Density inequalities against level counting for Ts

In atomic units and in the continuum, 117 electrons around a fixed charge 117 have H = Σ (pᵢ²/2 − 117/rᵢ) + Σ 1/rᵢⱼ, with 6786 pairs. Bound the lowest energy E.

Final and intermediate bounds are rounded outwards (lower ones down, upper ones up) unless marked ≈, with the constant K rounded down. Gaps come from the printed bounds.

1. No repulsion. The kinetic energy at density ρ is at least K∫ρ^(5/3) (Lieb–Thirring), with K = 2.23 (Frank, Hundertmark, Jex and Nam), and Kρ^(5/3) − Wρ ≥ −cW₊^(5/2) with c = 0.4(0.6/K)^(3/2). Here c ≤ 0.0559. Write 117/r = W + 117/0.4, so that W > 0 only for r < 0.4 and ∫W₊^(5/2) = (5π²/4)·117^(5/2)·√0.4 ≤ 1156000. Then E ≥ −0.0559·1156000 − 117·117/0.4 ≥ −98900.

2. Screening. By Lieb and Oxford, Σ 1/rᵢⱼ averages at least the Hartree energy D less 1.68∫ρ^(4/3). Since 1.68ρ^(4/3) ≤ 0.05ρ^(5/3) + 0.84²ρ/0.05, that costs 0.84²·117/0.05 ≤ 1652 and leaves K = 2.18, with c ≤ 0.0578. By convexity D ≥ ∫ρu/r − ½∫u′²dr for any u(r) with u(0) = 0.
Take u = 117 − 117(1 − x)² for x = r/0.38 below 1, and u = 117 beyond. Then (117 − u)/r = W, with W = 117(1 − x)²/r inside and W = 0 outside.
½∫u′²dr = (117²·4/3)/0.76 ≤ 24020 and ∫W₊^(5/2) = 4π·(512/693)·117^(5/2)·√0.38 ≤ 847500, so
E ≥ −0.0578·847500 − 24020 − 1652 = −149315/2 ≥ −74700.
With u = 117 − 117/(1 + 4.1r)² the potential left over has rW = 117/(1 + 4.1r)².
½∫u′²dr = 2·117²·4.1/5 ≤ 22450 and ∫W₊^(5/2) = (35π²/32)·117^(5/2)/√4.1 ≤ 789400, so
E ≥ −0.0578·789400 − 22450 − 1652 ≥ −69800.

3. Counting levels instead. Without repulsion the electrons fill the shells −13689/(2n²) as 2, 8, 18, 32, 50, 7, and E ≥ −(13689/2)·(2 + 8/4 + 18/9 + 32/16 + 50/25 + 7/36) = −558207/8 ≥ −69800.

4. A trial state. For this bound, take the filling 1s² 2p⁶ 2s² 3d¹⁰ 3s² 3p⁶ 4f¹⁴ 4s² 4p⁶ 4d¹⁰ 5g¹⁸ 5s² 5p⁶ 5d¹⁰ 5f¹⁴ 6h⁷, which needn't be the atom's own. Average over determinants and drop exchange. By Newton's theorem each pair repels by at most ⟨1/r⟩ of its later member, so each subshell sees a point charge Z* and can be hydrogenic. Within a nodeless one there is a further factor 1 − C(4n, 2n)/16ⁿ, at most 5/8 for 1s, 0.73 for 2p, 0.78 for 3d, 0.81 for 4f, 0.83 for 5g and 0.84 for 6h. Some combination of hydrogenic 4f and 5f is orthogonal to the 4f already chosen, and serves as 5f with energy at most −Z*²/50; likewise for 2s, 3s, 3p, 4s, 4p, 4d, 5s, 5p and 5d.
1s²: Z* = 117 − 5/16 = 116.6875, energy −2·116.6875²/2 ≤ −13615
2p⁶: Z* = 117 − 2 − 2.5·0.73 = 113.175, energy −6·113.175²/8 ≤ −9606
2s²: Z* = 117 − 8 − 0.5 = 108.5, energy −2·108.5²/8 ≤ −2943
3d¹⁰: Z* = 117 − 10 − 4.5·0.78 = 103.49, energy −10·103.49²/18 ≤ −5950
3s²: Z* = 117 − 20 − 0.5 = 96.5, energy −2·96.5²/18 ≤ −1034
3p⁶: Z* = 117 − 22 − 2.5 = 92.5, energy −6·92.5²/18 ≤ −2852
4f¹⁴: Z* = 117 − 28 − 6.5·0.81 = 83.735, energy −14·83.735²/32 ≤ −3067
4s²: Z* = 117 − 42 − 0.5 = 74.5, energy −2·74.5²/32 ≤ −346
4p⁶: Z* = 117 − 44 − 2.5 = 70.5, energy −6·70.5²/32 ≤ −931
4d¹⁰: Z* = 117 − 50 − 4.5 = 62.5, energy −10·62.5²/32 ≤ −1220
5g¹⁸: Z* = 117 − 60 − 8.5·0.83 = 49.945, energy −18·49.945²/50 ≤ −898
5s²: Z* = 117 − 78 − 0.5 = 38.5, energy −2·38.5²/50 ≤ −59
5p⁶: Z* = 117 − 80 − 2.5 = 34.5, energy −6·34.5²/50 ≤ −142
5d¹⁰: Z* = 117 − 86 − 4.5 = 26.5, energy −10·26.5²/50 ≤ −140
5f¹⁴: Z* = 117 − 96 − 6.5 = 14.5, energy −14·14.5²/50 ≤ −58
6h⁷: Z* = 117 − 110 − 3·0.84 = 4.48, energy −7·4.48²/72 ≤ −1.9
The sum is −42862.9, and rounding up, E ≤ −42800.

Result: −69800 ≤ E ≤ −42800. Relative to the trial state's total binding, 42800, the gaps are 131% (Lieb–Thirring), 74.5% (quadratic screening), 63.1% (algebraic screening) and 63.1% (bare shells). A numerical mean field gives −45400 (uncertified), 24400 above the lower bound and 2600 below the upper. Steps 1 and 3 bound the same operator, and step 1 is 29100 lower. With its radius retuned it scales as 1/K, so the semiclassical K = 2.871 would give −98900·2.23/2.871 ≈ −76800. Screening wins back 29100, which is equal to that loss of 29100.